Five protons and six neutrons in the 0g9/2 shell with an attraction in J = 8 pairs alone: bounds on the lowest I = 37/2, T = 1/2 level

Five protons and six neutrons occupy one j = 9/2 orbit, a finite basis of 20 states. In MeV,
H = −n₈,
where n_J counts the pairs of angular momentum J = 0, …, 9 (isospin 1 for even J, 0 for odd). The lowest level thus has as many J = 8 pairs as its quantum numbers permit. Bound E, the lowest of the 16 levels with total spin I = 37/2 and isospin T = 1/2.

Bounds are rounded outwards (lower ones down, upper ones up), and the certificate's collected terms down. Gaps and percentages come from the printed numbers.

⟨H⟩ depends only on the mean n_J ≥ 0, so minimizing it under any conditions that every state obeys bounds E from below. There are 11·10/2 = 55 pairs, so E ≥ 55·(−1) = −55. Written as a sum over pairs, T² fixes Y = n₀ + n₂ + n₄ + n₆ + n₈ at T(T + 1)/2 + 3·11·9/8 = 75/2. Likewise I² fixes X = 2 n₁ + 6 n₂ + 12 n₃ + 20 n₄ + 30 n₅ + 42 n₆ + 56 n₇ + 72 n₈ + 90 n₉ at I(I + 1) + 11·9·j(j + 1) = 1443/4 + 9801/4 = 2811. These sum rules give −37.50, at n₁ = 99/10, n₃ = 38/5 and n₈ = 75/2.

The square of the rank-k multipole operator (k = 2, …, 9) can't be negative. Recoupled into pairs, it is G_k = 11 + 2 Σ R_k(J) n_J ≥ 0, with R_k(J) = −10(−1)^J{9/2 9/2 J; 9/2 9/2 k} (a 6j symbol). The isovector one (k ≥ 1) is G′_k = 33 + 2 (Σ_(J even) − 3 Σ_(J odd)) R_k(J) n_J ≥ 0. The nine holes form pairs too. In a channel of w = 2J + 1 (singlet) or 3(2J + 1) (triplet) states, reordering the operators counts h_J = n_J + w(1 − 2·11/20) ≥ 0 of them, so n₀ ≥ 3/10, n₁ ≥ 3/10, n₂ ≥ 3/2, n₃ ≥ 7/10, n₄ ≥ 27/10, n₅ ≥ 11/10, n₆ ≥ 39/10, n₇ ≥ 3/2, n₈ ≥ 51/10 and n₉ ≥ 19/10. The SO(5) quasi-spin Casimir gives n₀ = [(11 − v)(15 − v)/4 + t(t + 1) − 3/4]/10 at seniority v and reduced isospin t. State counting allows (v, t) = (5, 1/2), (7, 3/2), (7, 1/2) and (9, 1/2), with n₀ = 3/2, 11/10, 4/5 and 3/10, so n₀ ≤ 3/2.

Of these 28 inequalities the minimum violates 13. Each step imposes the violated one that raises the bound most. Only the closest runners-up are named, and bounds come from the unrounded minima.
1. G₃ = 11 − (6006 n₀ + 4550 n₁ + 2093 n₂ − 555 n₃ − 2429 n₄ − 2709 n₅ − 1120 n₆ + 1568 n₇ + 2940 n₈ − 1764 n₉)/3003 is −39.3 there. Imposing G₃ ≥ 0 gives E ≥ −30.66, at n₃ ≈ 3.22, n₄ ≈ 6.85, n₅ ≈ 14.28 and n₈ ≈ 30.65. In its place, n₆ ≥ 39/10 would give −33.60, n₄ ≥ 27/10 would give −34.80 and G′₂ (which was −49) would give −35.34.
2. G₄ = 11 + (2574 n₀ + 1534 n₁ + 39 n₂ − 1041 n₃ − 1051 n₄ − 51 n₅ + 984 n₆ + 664 n₇ − 1116 n₈ + 324 n₉)/1287 is −24.3 there. Imposing G₄ ≥ 0 gives E ≥ −25.82, at n₀ ≈ 2.39, n₅ ≈ 16.88, n₆ ≈ 9.29, n₈ ≈ 25.81 and n₉ ≈ 0.620. In its place, G′₃ (which was −32) would give −26.20, G₅ (which was −12) would give −28.29 and n₉ ≥ 19/10 would give −29.33.
3. G₅ = 11 − (858 n₀ + 338 n₁ − 247 n₂ − 387 n₃ − 17 n₄ + 339 n₅ + 104 n₆ − 376 n₇ + 204 n₈ − 36 n₉)/429 is −21.6 there. Imposing G₅ ≥ 0 gives E ≥ −22.62, at n₃ ≈ 5.85, n₅ ≈ 7.03, n₆ ≈ 14.88, n₇ ≈ 4.10, n₈ ≈ 22.62 and n₉ ≈ 0.524. In its place, G′₃ (which was −40) would give −23.75.
4. G₂ = 11 + (66 n₀ + 58 n₁ + 43 n₂ + 23 n₃ + n₄ − 19 n₅ − 32 n₆ − 32 n₇ − 12 n₈ + 36 n₉)/33 is −15.0 there. Imposing G₂ ≥ 0 gives E ≥ −21.89, at n₁ ≈ 1.46, n₂ ≈ 0.944, n₃ ≈ 7.35, n₅ ≈ 4.33, n₆ ≈ 14.67, n₈ ≈ 21.88 and n₉ ≈ 4.36. In its place, n₄ ≥ 27/10 would give −22.12.
5. G₆ = 11 + (858 n₀ + 130 n₁ − 416 n₂ − 160 n₃ + 328 n₄ + 104 n₅ − 365 n₆ + 247 n₇ − 75 n₈ + 9 n₉)/429 is −7.38 there. Imposing G₆ ≥ 0 gives E ≥ −21.28, at n₀ ≈ 1.57, n₃ ≈ 7.39, n₄ ≈ 1.73, n₅ ≈ 4.01, n₆ ≈ 12.93, n₇ ≈ 1.65, n₈ ≈ 21.27 and n₉ ≈ 4.45. In its place, n₄ ≥ 27/10 would give −21.41.
6. Imposing n₂ ≥ 3/2 gives E ≥ −21.16, at n₀ ≈ 1.18, n₂ = 3/2, n₃ ≈ 5.72, n₄ ≈ 1.84, n₅ ≈ 5.16, n₆ ≈ 11.83, n₇ ≈ 2.15, n₈ ≈ 21.15 and n₉ ≈ 4.46. In its place, n₄ ≥ 27/10 would give −21.24.
7. Imposing n₄ ≥ 27/10 gives E ≥ −21.13, at n₀ ≈ 0.448, n₁ ≈ 1.13, n₂ = 3/2, n₃ ≈ 4.72, n₄ = 27/10, n₅ ≈ 4.94, n₆ ≈ 11.73, n₇ ≈ 2.25, n₈ ≈ 21.12 and n₉ ≈ 4.46. In its place, G′₃ (which was −6.8) would give −21.13.
Now all 28 hold. For a certificate, subtract the conditions with rounded multipliers, collect terms, and give all 55 pairs the lowest coefficient:
H ≥ H − 0.283 G₃ − 0.3256 G₄ − 0.2022 G₅ − 0.06466 G₂ − 0.08512 G₆ − 0.07679 h₂ − 0.03274 h₄ + 0.05 (Y − 75/2) + 0.004524 (X − 2811)
≥ −24.9548 + 0.0696 n₀ + 0.0696 n₁ + 0.0695 n₂ + 0.0696 n₃ + 0.0696 n₄ + 0.0697 n₅ + 0.0696 n₆ + 0.0695 n₇ + 0.0696 n₈ + 0.0696 n₉
≥ −24.9548 + 55·0.0695 ≥ −21.14. The unrounded certificate, which isn't printed, proves the stronger −21.13.
Leaving out one group at a time, the linear program falls to −25.53 without the odd-rank G_k, to −23.51 without the even-rank G_k and to −21.17 without the hole pairs, and can spare seniority or the G′_k.

Trial states in this sector bound E from above. One of greatest G₂, with n_J ≈ 0.90, 0.88, 4.24, 1.78, 6.37, 2.46, 9.42, 4.15, 16.56, 8.23, gives E ≤ −16.56. The best I = 37/2, T = 1/2 vector in 60 determinants (60 ms), with n_J ≈ 0.54, 0.85, 2.79, 2.50, 5.86, 3.23, 10.55, 4.62, 17.76, 6.31, gives E ≤ −17.76. The best vector's excess of 3.38 MeV over −21.14 comes from the certificate's terms (multiplier times value in the unrounded state), led by 0.3256·2.88 for G₄ (28%), 0.2022·4.36 for G₅ (26%), 0.283·2.64 for G₃ (22%), 0.08512·4.67 for G₆ (12%) and 0.06466·2.99 for G₂ (6%).

For O of the form a†a†a† (T1) or a†a†a (T2), the three-body terms of O†O + OO† ≥ 0 cancel, which leaves 49 matrix conditions on the n_J, of size ≤ 10. Step 7 violates 26, above all T2 at rank 3/2 and isospin 1/2. That one implies 29 n₀ + 4 n₁ − 39 n₂ + 7 n₃ + 87 n₄ + 19 n₅ − 5 n₆ + 32 n₇ − 34 n₈ + 17 n₉ ≥ 0, where step 7 has −308, and this cut alone gives −20.55. With all 49, a minimum (uncertified) has n_J ≈ 0.30, 1.38, 2.13, 2.63, 5.59, 3.40, 10.90, 4.51, 18.59, 5.57.
conditions | E ≥ | gap | time
sum rules | −37.50 | 550% | <1 ms
linear program | −21.13 | 94% | 3 ms
+ T1 | −19.58 | 51% | 20 ms
+ T2 | −18.60 | 23% | 50 ms
Gaps to the upper bound are shares of the 3.59 MeV of binding below −14.17, the mean energy of all T = 1/2 states. So −18.60 ≤ E ≤ −17.76 MeV, with the lower bound from the T2 row, whose own certificate isn't printed.

Nearby spins have these numbers of levels, two lower bounds and upper bound.
I | levels | linear program | + T1, T2 | E ≤
29/2 | 53 | −20.51 | −18.22 | −17.29
31/2 | 41 | −20.65 | −18.31 | −17.63
33/2 | 31 | −20.80 | −18.40 | −17.70
35/2 | 22 | −20.96 | −18.50 | −17.35
37/2 | 16 | −21.13 | −18.60 | −17.76
39/2 | 10 | −21.30 | −18.70 | −17.93
41/2 | 7 | −21.48 | −18.81 | −18.48
43/2 | 4 | −21.65 | −18.93 | −18.65
A further trial vector, of unrestricted spin, puts the lowest T = 1/2 level at or below −18.90. Run on all 25 possible spins, listed or not, the linear program excludes none. Adding T1 and T2 leaves 43/2 ≤ I ≤ 49/2, the least bound among the rest being −18.81 at I = 41/2.